Three lower bounds compared for a cosh-type well in three-dimensional hyperbolic space

(a) A particle in three-dimensional hyperbolic space of curvature −1 has H = −∇² + V with V = 2 cosh²r + sech²r (ħ²/2m = 1), where r is the distance from a fixed point. E₀ is its lowest energy. Bound E₀ by a solvable potential, by a factorization and by Temple's inequality.
(b) As in (a), with V = 2 cosh²r + 4 sech²r.

Bounds are rounded outwards (lower ones down, upper ones up), and energy variances are rounded up. Gaps, percentages and ratios of misses come from the rounded numbers as printed.

(a) The ground state has no node, so work among radial states. Here ∇²ψ = ψ″ + 2ψ′ coth r, with weight sinh²r. Put y = sech²r ∈ (0, 1], so that y′ = −2y tanh r, tanh²r = 1 − y and V = 2/y + y.

The Pöschl–Teller potential V₀ = −6y has levels eₙ = 1 − (1 − 2n)² for n < 1/2, and a continuum from 1. Since
  y(V − V₀ − 112/15) = 2 − 112y/15 + 7y² = 7(y − 8/15)² + 2/225 ≥ 0
min–max gives E₀ ≥ 112/15.

For real W(r), integrating ‖ψ′ + Wψ‖² by parts gives H = A†A + U, with A = d/dr + W and U = V + div W − W², where div W = W′ + 2W coth r. As A†A ≥ 0, E₀ ≥ inf U, and a number lies under U if the difference can be written with no negative term. With W = (a + by + ky²) tanh r, U = 2/y + 2a − a² + (a² − 2ab + a + 1)y + (2ab − 2ak − b² + 3b − 2k)y² + (2ak + b² − 2bk + 5k)y³ + (2bk − k²)y⁴ + k²y⁵, and inf U is largest near a = 4.37, b = −4.81 and k = 2.55. For W = (22/5 − 5y + 14y²/5) tanh r,
  div W = 44/5 + 22y/5 − 103y²/5 + 14y³ and W² = 484/25 − 1584y/25 + 2341y²/25 − 1941y³/25 + 896y⁴/25 − 196y⁵/25
  U = 2/y − 264/25 + 1719y/25 − 2856y²/25 + 2291y³/25 − 896y⁴/25 + 196y⁵/25
  y(U − 214/25) = 2 − 478y/25 + 1719y²/25 − 2856y³/25 + 2291y⁴/25 − 896y⁵/25 + 196y⁶/25 = (y − 3/10)²[(y − 7/10)²[(196/25)(y − 9/7)² + 7017/625] + 16(y − 951/1250)² + 16721/390625] + (1/4)(y − 3/5)² + 1499/250000 + 173y/156250 ≥ 0
so E₀ ≥ 214/25 = 8.56.

Let E₁ be the next level in this sector. The Pöschl–Teller potential V₀ = −20y has levels eₙ = 1 − (3 − 2n)² for n < 3/2, and a continuum from 1. Since
  y(V − V₀ − 77/6) = 2 − 77y/6 + 21y² = 21(y − 11/36)² + 17/432 ≥ 0
min–max gives E₁ ≥ 77/6. If E₁ ≥ ρ, then (H − E₀)(H − ρ) ≥ 0, so a state of mean energy η < ρ and variance σ² gives Temple's bounds η − σ²/(ρ − η) ≤ E₀ ≤ η.

For ψ = (1 − y/2)φ with φ = sech⁴r, (H − 9)ψ = (2/y − 18 + 75y/2 − 43y²/2)φ. Averaging over the normalized φ², ⟨yⁿ⁺¹⟩/⟨yⁿ⟩ = 2(n + 3)/(2n + 9), so ⟨1/y²⟩ = 35/8, ⟨1/y⟩ = 7/4, ⟨y⟩ = 2/3, ⟨y²⟩ = 16/33, ⟨y³⟩ = 160/429 and ⟨y⁴⟩ = 128/429. Then
  ‖ψ‖² = ⟨1 − y + y²/4⟩ = 1 − 2/3 + 4/33 = 5/11
  (ψ, (H − 9)ψ) = ⟨2/y − 19 + 93y/2 − 161y²/4 + 43y³/4⟩ = 7/2 − 19 + 31 − 644/33 + 1720/429 = −5/858
  ‖(H − 9)ψ‖² = ⟨4/y² − 72/y + 474 − 1436y + 8721y²/4 − 3225y³/2 + 1849y⁴/4⟩ = 35/2 − 126 + 474 − 2872/3 + 11628/11 − 86000/143 + 59168/429 = 509/286
so η = 9 + (−5/858)/(5/11) = 701/78 and σ² = (509/286)/(5/11) − (1/78)² < 3.92. Thus E₀ ≥ 701/78 − 3.92/(77/6 − 701/78) > 7.96.

So 8.56 ≤ E₀ ≤ 8.99, a gap of 7.4% of the zero-point energy (5.83). Numerically (uncertified) E₀ ≈ 8.834. On the same scale the lower bounds 7.46, 8.56 and 7.96 miss it by 24%, 4.7% and 15%, and the upper by 2.7%. Here the factorization comes 0.874/0.274 ≈ 3.2 times closer than Temple's inequality.

(b) Put y = sech²r ∈ (0, 1], so that y′ = −2y tanh r, tanh²r = 1 − y and V = 2/y + 4y.

The Pöschl–Teller potential V₀ = −6y has levels eₙ = 1 − (1 − 2n)² for n < 1/2, and a continuum from 1. Since
  y(V − V₀ − 80/9) = 2 − 80y/9 + 10y² = 10(y − 4/9)² + 2/81 ≥ 0
min–max gives E₀ ≥ 80/9.

With W = (a + by) tanh r, U = 2/y + 2a − a² + (a² − 2ab + a + 4)y + (2ab − b² + 3b)y² + b²y³, and inf U is largest near a = 3.14 and b = −1.88. For W = (3 − 5y/3) tanh r,
  div W = 6 + 3y − 5y² and W² = 9 − 19y + 115y²/9 − 25y³/9
  U = 2/y − 3 + 26y − 160y²/9 + 25y³/9
  y(U − 155/16) = 2 − 203y/16 + 26y² − 160y³/9 + 25y⁴/9 = (y − 3/8)²[(1 − y)(155/12 − 25y/9) + 243/320] + (13/80)(y − 11/16)² ≥ 0
so E₀ ≥ 155/16 > 9.68.

The Pöschl–Teller potential V₀ = −20y has levels eₙ = 1 − (3 − 2n)² for n < 3/2, and a continuum from 1. Since
  y(V − V₀ − 69/5) = 2 − 69y/5 + 24y² = 24(y − 23/80)² + 13/800 ≥ 0
min–max gives E₁ ≥ 69/5.

For ψ = (1 − y/2)φ with φ = sech⁴r, (H − 11)ψ = (2/y − 20 + 83y/2 − 23y²)φ. Averaging over the normalized φ², ⟨yⁿ⁺¹⟩/⟨yⁿ⟩ = 2(n + 3)/(2n + 9), so ⟨1/y²⟩ = 35/8, ⟨1/y⟩ = 7/4, ⟨y⟩ = 2/3, ⟨y²⟩ = 16/33, ⟨y³⟩ = 160/429 and ⟨y⁴⟩ = 128/429. Then
  ‖ψ‖² = ⟨1 − y + y²/4⟩ = 1 − 2/3 + 4/33 = 5/11
  (ψ, (H − 11)ψ) = ⟨2/y − 21 + 103y/2 − 175y²/4 + 23y³/2⟩ = 7/2 − 21 + 103/3 − 700/33 + 1840/429 = −7/78
  ‖(H − 11)ψ‖² = ⟨4/y² − 80/y + 566 − 1752y + 10569y²/4 − 1909y³ + 529y⁴⟩ = 35/2 − 140 + 566 − 1168 + 14092/11 − 305440/429 + 67712/429 = 2099/858
so η = 11 + (−7/78)/(5/11) = 4213/390 and σ² = (2099/858)/(5/11) − (77/390)² < 5.35. Thus E₀ ≥ 4213/390 − 5.35/(69/5 − 4213/390) > 9.01.

So 9.68 ≤ E₀ ≤ 10.81, a gap of 23% of the zero-point energy (4.83). Numerically (uncertified) E₀ ≈ 10.489. On the same scale the lower bounds 8.88, 9.68 and 9.01 miss it by 33%, 17% and 31%, and the upper by 6.6%. Here the factorization comes 1.479/0.809 ≈ 1.8 times closer than Temple's inequality.